The order of the low levels of LiHe₃⁷⁺ (line with spacings R, 3R/2 and R, R = 1 bohr)

Two electrons move in the continuum around fixed nuclei: He(1), Li, He(2) and He(3) lie on a line in that order, with spacings R, 3R/2 and R, where R = 1. In atomic units Ĥ = h₁ + h₂ + 1/r₁₂, with h = −∇²/2 − 2/r_He(1) − 3/r_Li − 2/r_He(2) − 2/r_He(3). Energies omit the nuclear repulsion, 4/1 + 6/1 + 6/1.5 + 4/2.5 + 6/2.5 + 4/3.5 ≈ 19.143. The point group is C∞v, of whose rotations about the z axis only multiples of 45° are used to sort the states. Levels are numbered 1¹Σ⁺, 2¹Σ⁺, … in each sector. How much of their order can be proved?

Bounds are rounded outwards (lower ones down, upper ones up). Gaps come from the printed numbers.

The states of h below −1.92 are counted by the eigenvalues above 1 of its Birman–Schwinger kernel. Expanding that in 2024 Sturmians, with a bound on the rest, shows that eigenvalue number 27 is at most 0.974, so there are only 26: 10×σ + 5×π + 2×δ + φ. Gaussian orbitals |i⟩ approximate those, and 3×σ + 2×π more allow for correlation. Bounds on their residuals prove h ≥ Σ eᵢ|i⟩⟨i| − 1.92(1 − P), where P projects on all 33. These are the main ones used below, with their radius about the centre of charge, their mean inverse distance from each kind of centre (which shows where they sit) and their e:

orbital | √⟨r²⟩ | ⟨1/r_He(1)⟩ | ⟨1/r_Li⟩ | ⟨1/r_He(2)⟩ | ⟨1/r_He(3)⟩ | e
1σ | 0.929 | 1.10 | 2.94 | 0.66 | 0.40 | −8.699
2σ | 1.27 | 0.45 | 0.66 | 2.01 | 1.25 | −6.789
3σ | 1.65 | 1.92 | 1.14 | 0.57 | 0.55 | −5.677
4σ | 1.72 | 0.60 | 0.78 | 1.12 | 1.57 | −4.862
1π | 1.4 | 0.69 | 0.97 | 0.67 | 0.44 | −4.430

Without repulsion a configuration has its bare energy, the sum of its e. A state with an electron outside P is only known to lie above −8.699 − 1.92 = −10.619, a ceiling on every bound from these orbitals. Bazley's projection restores part of the repulsion: by Cauchy–Schwarz, 1/r₁₂ is at least the operator that is (Q r₁₂ Q)⁻¹ on a set Q of configurations and 0 elsewhere, so that replacement lowers every level. Here Q holds all 1089 products, and the true Ĥ in the same space gives upper bounds (24 s). Each gap is relative to the level's distance below the one-electron ion at −8.691.

level | leading configuration (uncertified) | its bare energy | lower | upper | gap
1¹Σ⁺ | (1σ)² 94% | −8.699 − 8.699 = −17.398 | −15.868 | −15.714 | 2.2%
1³Σ⁺ | 1σ 2σ 99% | −8.699 − 6.789 = −15.488 | −14.916 | −14.900 | 0.26%
2¹Σ⁺ | 1σ 2σ 94% | −8.699 − 6.789 = −15.488 | −14.853 | −14.817 | 0.59%
2³Σ⁺ | 1σ 3σ 95% | −8.699 − 5.677 = −14.376 | −13.584 | −13.536 | 0.99%
3¹Σ⁺ | 1σ 3σ 78% | −8.699 − 5.677 = −14.376 | −13.404 | −13.304 | 2.2%
3³Σ⁺ | 1σ 4σ 95% | −8.699 − 4.862 = −13.561 | −12.990 | −12.955 | 0.82%
4¹Σ⁺ | 1σ 4σ 74% | −8.699 − 4.862 = −13.561 | −12.879 | −12.780 | 2.4%
5¹Σ⁺ | (2σ)² 85% | −6.789 − 6.789 = −13.578 | −12.510 | −12.408 | 2.7%
1³Π | 1σ 1π 94% | −8.699 − 4.430 = −13.129 | −12.375 | −12.347 | 0.77%
1¹Π | 1σ 1π 87% | −8.699 − 4.430 = −13.129 | −12.302 | −12.255 | 1.3%
4³Σ⁺ | 2σ 3σ 98% | −6.789 − 5.677 = −12.466 | −12.010 | −11.994 | 0.48%

The same calculation puts every other level at −11.873 or above, so exactly 5·1 + 1·2 + 4·3 + 1·6 = 25 states lie lower, counting each level's spin and spatial degeneracy. The proved order is 1¹Σ⁺ < 1³Σ⁺ < 2¹Σ⁺ < 2³Σ⁺ < 3¹Σ⁺ < 3³Σ⁺ < 4¹Σ⁺ < 5¹Σ⁺ < 1³Π < 1¹Π < 4³Σ⁺.

Separate Temple–Lehmann bounds with correlated Gaussians narrow 1¹Σ⁺ to [−15.726804, −15.726362], 1³Σ⁺ to [−14.901462, −14.901086], 2¹Σ⁺ to [−14.8217, −14.8203] and 1³Π to [−12.35247, −12.34988].

Where one configuration makes up at least half of both a triplet and a singlet of the same symmetry, the best of these enclosures test Hund's rule. The means are those of the pure configuration in each spin:

configuration | levels | ⟨r₁₂⟩ | ⟨1/r₁₂⟩ | singlet − triplet | lower level
1σ 2σ | 1³Σ⁺, 2¹Σ⁺ | 1.88, 1.81 | 0.598, 0.678 | [0.079386, 0.081162] | triplet
1σ 3σ | 2³Σ⁺, 3¹Σ⁺ | 1.39, 1.21 | 0.861, 1.20 | [0.132, 0.280] | triplet
1σ 4σ | 3³Σ⁺, 4¹Σ⁺ | 2.10, 2.08 | 0.587, 0.721 | [0.076, 0.210] | triplet
1σ 1π | 1³Π, 1¹Π | 1.44, 1.32 | 0.827, 0.994 | [0.04788, 0.09747] | triplet